A sum of squares for the ionic Hubbard model on a triangle with a tail

The operator cᵢσ removes an electron of spin σ, with nᵢσ = c†ᵢσcᵢσ and nᵢ = nᵢ↑ + nᵢ↓. Summing over both spins, over all sites and over the bonds 1–2, 1–3, 2–3, 3–4, H = −Σ t(c†ᵢσcⱼσ + h.c.) + Σ U nᵢ↑nᵢ↓ + Σ ε nᵢ. There are N particles. Enclose the lowest eigenvalue E₀ for
  t = 1 on 1–2 and −2 elsewhere; U = −2; ε = 2 on site 3 and 0 elsewhere; N = 4

Bounds are rounded outwards (lower ones down, upper ones up). Unless stated otherwise, percentages come from the rounded numbers as printed.

The aim is to write the energy as a constant plus squares A†A, whose means cannot be negative. H is unchanged by complex conjugation, ↑ ↔ ↓ and the site permutation (1 2). Average the ground state over the group that these generate, and write ≃ between operators that then have equal means. Then H ≃ 4n₃↑ − 4c†₁↑c₂↑ + 16c†₁↑c₃↑ + 8c†₃↑c₄↑ − 4n₁↑n₁↓ − 2n₃↑n₃↓ − 2n₄↑n₄↓. Take
  A₁ = 3c₁↑ + 3c₂↑ + 8c₃↑ + 3c₄↑ − n₃↓c₃↑
    A₁†A₁ = 9n₁↑ + 9n₂↑ + 64n₃↑ + 9n₄↑ − 15n₃↑n₃↓ + (9c†₁↑c₂↑ + 24c†₁↑c₃↑ + 9c†₁↑c₄↑ + 24c†₂↑c₃↑ + 9c†₂↑c₄↑ + 24c†₃↑c₄↑ − 3n₃↓c†₁↑c₃↑ − 3n₃↓c†₂↑c₃↑ − 3n₃↓c†₃↑c₄↑ + h.c.) ≃ 18n₁↑ + 64n₃↑ + 9n₄↑ + 18c†₁↑c₂↑ + 96c†₁↑c₃↑ + 36c†₁↑c₄↑ + 48c†₃↑c₄↑ − 15n₃↑n₃↓ − 12n₃↑c†₁↓c₃↓ − 6n₃↑c†₃↓c₄↓
  A₂ = 4c†₁↑ + 4c†₂↑ − 4c†₃↑ + 3c†₄↑ − n₃↓c†₃↑
    A₂†A₂ = 57 − 16n₁↑ − 16n₂↑ − 16n₃↑ + 9n₃↓ − 9n₄↑ − 9n₃↑n₃↓ − (16c†₁↑c₂↑ − 16c†₁↑c₃↑ + 12c†₁↑c₄↑ − 16c†₂↑c₃↑ + 12c†₂↑c₄↑ − 12c†₃↑c₄↑ − 4n₃↓c†₁↑c₃↑ − 4n₃↓c†₂↑c₃↑ − 3n₃↓c†₃↑c₄↑ + h.c.) ≃ 57 − 32n₁↑ − 7n₃↑ − 9n₄↑ − 32c†₁↑c₂↑ + 64c†₁↑c₃↑ − 48c†₁↑c₄↑ + 24c†₃↑c₄↑ − 9n₃↑n₃↓ + 16n₃↑c†₁↓c₃↓ + 6n₃↑c†₃↓c₄↓
  A₃ = 6n₁↓ + n₂↑ − 4c†₂↑c₁↑ − 6n₁↑n₁↓
    A₃†A₃ = 16n₁↑ + 36n₁↓ + n₂↑ − 36n₁↑n₁↓ − 16n₁↑n₂↑ + 12n₁↓n₂↑ − 12n₁↑n₁↓n₂↑ − (4c†₁↑c₂↑ + 24n₁↓c†₁↑c₂↑ + h.c.) ≃ 53n₁↑ − 8c†₁↑c₂↑ − 36n₁↑n₁↓ − 16n₁↑n₂↑ + 12n₁↑n₂↓ − 48n₁↑c†₁↓c₂↓ − 12n₁↑n₁↓n₂↑
  A₄ = c†₃↑c₄↓ − c†₄↑c₃↓ − 6c†₄↑c₄↓ (a G condition, as squares of one-body operators are called)
    A₄†A₄ = n₃↓ + 37n₄↓ − n₃↑n₄↓ − n₃↓n₄↑ − 36n₄↑n₄↓ + (6c†₃↓c₄↓ − 6n₄↑c†₃↓c₄↓ + 6n₄↓c†₃↑c₄↑ + c†₃↑c†₃↓c₄↓c₄↑ + h.c.) ≃ n₃↑ + 37n₄↑ + 12c†₃↑c₄↑ − 2n₃↑n₄↓ − 36n₄↑n₄↓ + 2c†₃↑c†₃↓c₄↓c₄↑
  A₅ = 2c†₂↑c₁↓ − 3c†₂↑c₂↓ (a G condition)
    A₅†A₅ = 4n₁↓ + 9n₂↓ − 4n₁↓n₂↑ − 9n₂↑n₂↓ − (6c†₁↓c₂↓ − 6n₂↑c†₁↓c₂↓ + h.c.) ≃ 13n₁↑ − 12c†₁↑c₂↑ − 9n₁↑n₁↓ − 4n₁↑n₂↓ + 12n₁↑c†₁↓c₂↓
  (Σn − 4) ≃ −4 + 4n₁↑ + 2n₃↑ + 2n₄↑, whose mean is 0
Let W = 8A₁†A₁ + 6A₂†A₂ + 4A₃†A₃ + 4A₄†A₄ + 16A₅†A₅ − 93(Σn − 4), and compare it with the energy term by term:
operator | coefficient in W | in 72H
c†₁↑c₂↑ | 8·18 + 6·(−32) + 4·(−8) + 16·(−12) = −272 | −288
c†₁↑c₃↑ | 8·96 + 6·64 = 1152 | 1152
c†₃↑c₄↑ | 8·48 + 6·24 + 4·12 = 576 | 576
n₁↑n₁↓ | 4·(−36) + 16·(−9) = −288 | −288
n₃↑n₃↓ | 8·(−15) + 6·(−9) = −174 | −144
n₄↑n₄↓ | 4·(−36) = −144 | −144
n₃↑ | 8·64 + 6·(−7) + 4 − 93·2 = 288 | 288
n₁↑ | 8·18 + 6·(−32) + 4·53 + 16·13 − 93·4 = 0 | 0
c†₁↑c₄↑ | 8·36 + 6·(−48) = 0 | 0
n₃↑c†₁↓c₃↓ | 8·(−12) + 6·16 = 0 | 0
n₄↑ | 8·9 + 6·(−9) + 4·37 − 93·2 = −20 | 0
n₃↑c†₃↓c₄↓ | 8·(−6) + 6·6 = −12 | 0
n₁↑n₂↓ | 4·12 + 16·(−4) = −16 | 0
n₁↑c†₁↓c₂↓ | 4·(−48) + 16·12 = 0 | 0
n₁↑n₁↓n₂↑ | 4·(−12) = −48 | 0
n₁↑n₂↑ | 4·(−16) = −64 | 0
n₃↑n₄↓ | 4·(−2) = −8 | 0
c†₃↑c†₃↓c₄↓c₄↑ | 4·2 = 8 | 0
1 | 6·57 − 93·(−4) = 714 | 0
So 72H ≃ W − 714 + 20n₄↑ − 16c†₁↑c₂↑ + 64n₁↑n₂↑ + 16n₁↑n₂↓ + 30n₃↑n₃↓ + 8n₃↑n₄↓ + 12n₃↑c†₃↓c₄↓ − 8c†₃↑c†₃↓c₄↓c₄↑ + 48n₁↑n₁↓n₂↑. As ⟨W⟩ ≥ 0 and products of n's have means in [0, 1] and the other terms in [−½, ½], E₀ ≥ (−714 − 8 − 6 − 4)/72 = −61/6 ≥ −10.1667.

For an upper bound, fill the orthogonal orbitals (−1, −1, 0, 2) and (1, 1, −1, 1) with both spins. Then γᵢⱼ = ⟨c†ᵢcⱼ⟩ for one spin is the sum of vᵢvⱼ/|v|² over the orbitals v, so γ₁₁ = γ₂₂ = γ₁₂ = 5/12, γ₃₃ = 1/4, γ₄₄ = 11/12, γ₁₃ = γ₂₃ = γ₃₄ = −1/4. By Wick's theorem, ⟨nᵢnⱼ⟩ = γᵢᵢγⱼⱼ − γᵢⱼ², without the last term for opposite spins, so ⟨n₁↑n₁↓⟩ = ⟨n₂↑n₂↓⟩ = 25/144, ⟨n₃↑n₃↓⟩ = 1/16, ⟨n₄↑n₄↓⟩ = 121/144. This gives −4·(5/12) + 24·(−1/4) = −23/3 from the hopping, −4·(25/144) − 2·(1/16) − 2·(121/144) = −5/2 from the interaction and 4·(1/4) = 1 from the site terms. So ⟨H⟩ = −55/6 ≤ −9.1666.

Hence −10.1667 ≤ E₀ ≤ −9.1666, a gap of 13% of the energy that the trial state gains by hopping (7.667). Numerically (uncertified) E₀ ≈ −9.3258, so the lower bound has 84% of the slack. Of the unrounded lower bound's slack in the ground state, in shares rounded to add up, the squares in turn hold 2%, 5%, 28%, 5%, 2%, and the leftover terms 58%.